When do the charges 1 and −4 bind the state (1,0,0)?

An electron in ℝ³ has H = −½Δ − 1/r_A + 4/r_B in atomic units, with A and B fixed R apart. In ξ = (r_A+r_B)/R and η = (r_B−r_A)/R, that state has axial angular momentum m = 0, one node in ξ and no node in η. We enclose the critical distance R* beyond which its energy E is negative.

Bounds are rounded outwards (lower ones down, upper ones up). Gaps and percentages come from the printed bounds, and the last table's shares are rounded down.

Far apart it is A's n = 2 parabolic state with n₁ = 1 and n₂ = 0, and E ≈ −1/8 + 4/R − 12/R², whose first two terms cancel at R = 32. By scaling, a level once bound stays so as R grows. At zero energy, 2r_Ar_B·H splits into X = −∂(ξ²−1)∂ + 3Rξ and Y = −∂(1−η²)∂ − 5Rη. The state is bound exactly when X's second eigenvalue α and Y's lowest β have α + β < 0.
Put κ² = 6R and x = κ(ξ−1). Expand in Laguerre functions, f = e^(−x/2) Σ cₖLₖ(x). X is the diagonal κ(2k+1) + κ²/2 + ¼, plus D†D with D = x d/dx + ½. D†D is a sum of squares, Σ ¼[k·cₖ₋₁ − (k+1)cₖ₊₁]². On series Σ (2l+1)uₗPₗ(η) of Legendre polynomials, Y has the form Σ [(2l+1)(l²+l−5R)uₗ² + 5R(l+1)(uₗ−uₗ₊₁)²]. Dropping squares lowers every eigenvalue, setting coefficients to zero raises it, and the negative pivots of Gaussian elimination count a form's negative eigenvalues. Forms are shown rounded, but their pivots come from the exact ones.

Take κ = 13, so R = 169/6, and drop the squares that reach k ≥ 4 or l ≥ 8. X − 124.8 leaves a tail ≥ 76.9 and
−27.05c₀² − 1.05c₁² + 24.95c₂² + 50.95c₃² + 0.25c₁² + 0.25(c₀ − 2c₂)² + 0.25(2c₁ − 3c₃)²,
with the pivots −26.8 (c₀), 0.200 (c₁), 26.0 (c₂), 42.0 (c₃), so α ≥ 124.8. Y + 124.8 leaves a tail ≥ 55.9 and this matrix:
l | diagonal | to l+1 | pivot
0 | 124.8 | −140.8 | 125
1 | 380.4 | −281.7 | 221
2 | 654 | −422.5 | 296
3 | 957.6 | −563.3 | 354
4 | 1303 | −704.2 | 407
5 | 1703 | −845 | 484
6 | 2168 | −985.8 | 694
7 | 1585 | – | 186
With no negative pivot, β ≥ −124.8, so R* ≥ 169/6.

Take κ = 13.3, so R = 17689/600, and zero the coefficients with k ≥ 4 or l ≥ 8. X − 130 leaves the form
−28.01c₀² − 1.405c₁² + 25.20c₂² + 51.80c₃² + 0.25c₁² + 0.25(c₀ − 2c₂)² + 0.25(2c₁ − 3c₃)² + 0.25(3c₂)² + 0.25(4c₃)²,
with the pivots −27.8 (c₀), −0.155 (c₁), 28.5 (c₂), 72.6 (c₃), so α < 130. Y + 130 leaves this matrix:
l | diagonal | to l+1 | pivot
0 | 130 | −147.4 | 130
1 | 396 | −294.8 | 229
2 | 680 | −442.2 | 300
3 | 994 | −589.6 | 343
4 | 1350 | −737.0 | 335
5 | 1760 | −884.5 | 139
6 | 2236 | −1032 | −3392
7 | 2790 | – | 3104
With one negative pivot, β < −130, so R* < 17689/600.

With R tuned, longer cuts close in on R*:
Laguerre terms | Legendre terms | R* ≥ | R* < | gap/R* | time
3 | 2 | 15.4 | none | – | 10 ms
3 | 4 | 20.3 | 39.7 | 68% | 10 ms
3 | 6 | 25.5 | 29.6 | 14% | 10 ms
4 | 8 | 28.40 | 28.62 | 0.77% | 20 ms
4 | 10 | 28.5612 | 28.5690 | 0.027% | 10 ms
6 | 12 | 28.567679 | 28.567737 | 0.00020% | 20 ms
9 | 14 | 28.5677271 | 28.5677274 | 1.1×10⁻⁶% | 30 ms
The estimate 32 was 12% too large.

Past 28.6, separation at E < 0 encloses the energy:
R | E | share of −1/8, at least | large-R series
31 | [−0.0139, −0.00864] | 6.9% | −0.00845
37 | [−0.0258, −0.0257] | 20% | −0.0257
46 | [−0.0437, −0.0436] | 34% | −0.0437
57 | [−0.0585, −0.0584] | 46% | −0.0585
86 | [−0.0801, −0.0800] | 64% | −0.0801
140 | [−0.0971, −0.0970] | 77% | −0.0970